Whole electrons as constraints: HNSeH as the N–Se bond stretches, (7e, 6o)

The model geometry is planar Cs, with these bond lengths in Å: N–Se 1.79; N–H1 1.03; Se–H2 1.48. Angles: H1–N–Se 103°, H2–Se–N 95°. Dihedral: H1–N–Se–H2 180°. From there N–Se is set to r = 1.79, 3.6, 4.5 and 5.7 Å, the pieces moving rigidly. At each point H is the Coulomb Hamiltonian of 7 electrons in the 6 active orbitals of a ²A″ CASSCF/cc-pVDZ solution, with 18 inner orbitals (14 a′, 4 a″) kept full. This finite model is defined by its integrals in double precision, and its lower bounds say nothing about the continuum.

The active orbitals are rotated to diagonalize their Löwdin population on one side of the bond, A (N and H1), assigned to A if that exceeds ½, and made natural within each side. At 5.7 Å, A has orbitals 1 and 2 of these (Cs labels):
1 (a′): N 2p
2 (a″): N 2pπ
3 (a″): Se 4pπ
4 (a′): σ(Se–H2); Se 4p 55%, H2 1s 42%
5 (a′): Se 4p
6 (a′): σ*(Se–H2); H2 1s 50%, Se 4p 41%

E(r) is H's lowest doublet eigenvalue, in millihartree (mEh) from −2455.410 hartree, and the stretching energy is E(5.7 Å) − E(1.79 Å). Do the density-matrix lower bounds share out fractions of an electron, and what does it buy to forbid that?

Energy bounds are rounded outwards (lower ones down, upper ones up). The gaps and percentages that follow come from the printed numbers, and are rounded up where marked ≤.

⟨H⟩ is linear in the one- and two-electron density matrices (the moments), so its minimum under conditions that every state obeys is a lower bound, here certified in interval arithmetic. The minimizing moments are called the optimum. With annihilators a, occupations n = a†a and their total N, ⟨B†B⟩ ≥ 0 for any linear combination B of monomials aa (D), a†a† (Q) or a†a (G). For aaa (T1) or a†aa (T2), the three-electron terms cancel in ⟨B†B + BB†⟩ ≥ 0. With S_z = S = 1/2, the sum rules are ⟨X(N↑ − 4)⟩ = ⟨X(N↓ − 3)⟩ = ⟨XS₊⟩ = 0 for X = 1 or a†a.

A count K, meaning a sum of occupations with integer coefficients, has integer eigenvalues, so ⟨(K − j)(K − j − 1)⟩ ≥ 0 for every whole j. This cut is linear in the moments. It says that if ⟨K⟩ has the fractional part f, then K's variance is at least f(1 − f), where G only asks for 0.

Full CI gives a numerically exact trial state Ψ, and a stretching energy of 58.031 mEh. Each lower bound below is followed by its gap to the trial energy, as a share of that. N_A counts the active electrons on A, and is listed by its mean and variance (rounded and uncertified).
r | E ≤ | N_A in Ψ | E ≥ by DQG | its N_A | E ≥ by DQG+T1+T2 | its N_A
1.79 Å | 0.110 | 2.269, 0.426 | −2.01 (3.7%) | 2.273, 0.416 | 0.096 (0.024%) | 2.269, 0.426
3.6 Å | 56.444 | 1.999, 0.007 | 55.325 (1.9%) | 2.000, 0.008 | 56.441 (0.0052%) | 1.999, 0.007
4.5 Å | 57.825 | 2.000, 0.000 | 56.882 (1.6%) | 2.000, 0.001 | 57.824 (≤ 0.0018%) | 2.000, 0.000
5.7 Å | 58.141 | 2.000, 0.000 | 57.238 (1.6%) | 2.000, 0.000 | 58.140 (≤ 0.0018%) | 2.000, 0.000
At 5.7 Å neither optimum clearly breaks the cut for N_A, but other counts can still be too sharp.

At 5.7 Å, Ψ has the leading weights |112210⟩ 0.9835, |112012⟩ 0.0148, |112111⟩ 0.0013, |110212⟩ 0.0002 (digits are occupations), and the mean occupations 1.00, 1.00, 2.00, 1.97, 1.00, 0.03. The DQG optimum has 1.00, 1.00, 2.00, 1.97, 1.00, 0.03. A search over coefficients 0 and ±1 now adds, at first one at a time, cuts that are violated by over 0.001 (n with no arrow counts both spins). Each line describes the optimum under the cuts above it, only the first few are shown, and a sum marked ≈ was taken before rounding. From DQG, each line's cut is the best of up to six tried.

From DQG, where E ≥ 57.238:
K = n₂↑ + n₄↑ + n₅↑ + n₆↓ − n₄↓ − n₆↑ has the mean 1.1723 and the variance 0.1346, below 0.1723×0.8277 = 0.1426 (in Ψ, 1.1670 and 0.1411). Imposing ⟨(K − 1)(K − 2)⟩ ≥ 0 gains next to nothing.
K = n₁↓ + n₄↓ + n₅↓ + n₆↑ − n₂↑ − n₄↑ − n₅↑ − n₆↓ has the mean −0.3415 and the variance 0.2181, below 0.6585×0.3415 = 0.2249 (in Ψ, −0.3339 and 0.2259). Imposing ⟨K(K + 1)⟩ ≥ 0 gives E ≥ 57.246, with 0.9% of the gap closed so far.

At 3.6 Å, the orbitals are 1 [N 2pπ, a″], 2 [N 2p, a′], 3 [Se 4pπ, a″], 4 [σ(Se–H2), a′], 5 [Se 4p, a′] and 6 [σ*(Se–H2), a′], with the first 2 on A. Ψ has the leading weights |112210⟩ 0.977, |112012⟩ 0.015, |102220⟩ 0.0037, |122200⟩ 0.0030, and the mean occupations 1.00, 1.00, 2.00, 1.97, 1.00, 0.03. The DQG optimum has 1.00, 1.00, 2.00, 1.97, 1.00, 0.03.

From DQG, where E ≥ 55.325:
K = n₁ + n₃↓ + n₄↑ + n₅↑ + n₆↓ has the mean 3.3418 and the variance 0.2216, below 0.3418×0.6582 = 0.2250 (in Ψ, 3.3354 and 0.2234). Imposing ⟨(K − 3)(K − 4)⟩ ≥ 0 gives E ≥ 55.333, with 0.7% of the gap closed.
K = n₁ + n₂ + n₅ − n₄ − n₆ has the mean 1.0046 and the variance 0.0025, below 0.0046×0.9954 = 0.0046 (in Ψ, 0.9997 and 0.0016). Imposing ⟨(K − 1)(K − 2)⟩ ≥ 0 gives E ≥ 55.343, with 1.6% of the gap closed so far.
K = n₂↑ + n₄↑ + n₅↑ − n₄↓ has the mean 1.1590 and the variance 0.1319, below 0.1590×0.8410 = 0.1337 (in Ψ, 1.1549 and 0.1314). Imposing ⟨(K − 1)(K − 2)⟩ ≥ 0 gains next to nothing.
K = n₃↑ + n₄↓ + n₆↓ has the mean 1.9977 and the variance 0.0012, below 0.9977×0.0023 = 0.0023 (in Ψ, 2.0002 and 0.0009). Imposing ⟨(K − 1)(K − 2)⟩ ≥ 0 gives E ≥ 55.356, with 2.8% of the gap closed so far.
K = n₁ + n₂ + n₃↓ + n₅↓ + n₆↑ − n₆↓ has the mean 3.6587 and the variance 0.2235, below 0.6587×0.3413 = 0.2248 (in Ψ, 3.6641 and 0.2255). Imposing ⟨(K − 3)(K − 4)⟩ ≥ 0 gives E ≥ 55.361, with 3.2% of the gap closed so far.

The lower bounds after up to 34 such cuts each (at most 12 a round), with the share of each gap that the cut for N_A alone closes, and that all of them close (– if the search found none violated by over 0.001 at the start, or there was no gap):
r | DQG and cuts | N_A alone | all cuts | DQG+T1+T2 and cuts | N_A alone | all cuts
1.79 Å | −1.94 (3.5%) | – | 3.3% | 0.096 (0.024%) | – | –
3.6 Å | 55.361 (1.9%) | – | 3.2% | 56.441 (0.0052%) | – | –
4.5 Å | 56.903 (1.6%) | – | 2.2% | 57.824 (≤ 0.0018%) | – | –
5.7 Å | 57.260 (1.5%) | – | 2.4% | 58.140 (≤ 0.0018%) | – | –

At 5.7 Å, DQG with cuts (14 s, the whole search included) is still looser than DQG+T1+T2 without (4.0 s). In this orbital space the stretching energy is at least 57.238 − 0.110 = 57.128 mEh by DQG, and at least 58.140 − 0.110 = 58.03 by DQG+T1+T2.